Ground state of 4 logarithmic charges on the real line beside 1 fixed charge

4 classical unit charges move on the real line, with the pair energy −ln|x − x′|. Each also has the energy U(x) = x²/2 − 2x − (3/2) ln|x|, from a displaced harmonic trap and a charge 3/2 fixed at 0. Find the lowest energy E₀, and how many charges lie on each side of 0.

Bounds, including the cost of any other n, are rounded outwards (lower ones down, upper ones up). Gaps come from the printed bounds.

With the order fixed, and the number n of charges left of 0, every term is convex, so the energy lies above its tangent plane and a stationary point is that sector's minimum. Following Stieltjes, let y = Π(x − x_i). The force on x_i from the other mobile charges is y″/(2y′), and must equal U′ = x − 2 − (3/2)/x. So xy″ + (−2x² + 4x + 3)y′ vanishes at all 4 zeros of y, and is a multiple of y. The leading power fixes the factor as −8x + λ, with λ still free.

Moving −8xy to the left leaves a tridiagonal eigenvalue problem for λ:
1 ↦ 8x
x ↦ 6x² + 4x + 3
x² ↦ 4x³ + 8x² + 8x
x³ ↦ 2x⁴ + 12x³ + 15x²
x⁴ ↦ 16x⁴ + 24x³
The leading minors of λ minus this matrix, by the three-term recursion, are
λ
λ² − 4λ − 24
λ³ − 12λ² − 40λ + 192
λ⁴ − 24λ³ + 44λ² + 912λ − 864
λ⁵ − 40λ⁴ + 380λ³ + 784λ² − 13536λ + 4608

The last has 5 real roots. Each gives a y with a different n, as isolating its zeros in interval arithmetic shows, so every sector is covered. Σx and E use the unrounded zeros.
λ | Σx | zeros | n | E, at least
−5.451 | 10.726 | 1.251, 2.185, 3.123, 4.166 | 0 | −12.373306
0.349 | 7.826 | −0.785, 1.802, 2.851, 3.957 | 1 | −10.6945
7.059 | 4.47 | −1.17, −0.458, 2.431, 3.667 | 2 | −6.0258
14.739 | 0.631 | −1.49, −0.789, −0.304, 3.214 | 3 | 1.8774
23.304 | −3.652 | −1.773, −1.082, −0.577, −0.22 | 4 | 13.3827
Each sector attains its E, so −12.373306 ≤ E₀ ≤ −12.373305, with n = 0. Any other n costs at least 1.6 more. For n = 0, y ≈ x⁴ − 10.73x³ + 40.79x² − 64.64x + 35.57.

Cluster bounds, for comparison. Averaging over all subsets of m charges, E is 12/(m(m − 1)) times the mean energy of a subset in the weaker field tU, with t = (m − 1)/3. The same equation gives a subset's minimum. The last column is the gap per pair, relative to the unit coupling.
m | t | best positions | minimum | factor | lower bound | gap
2 | 1/3 | 1.579, 3.768 | −2.45794 | 6 | −14.748 | 40%
3 | 2/3 | 1.365, 2.648, 4.025 | −6.58367 | 2 | −13.168 | 13%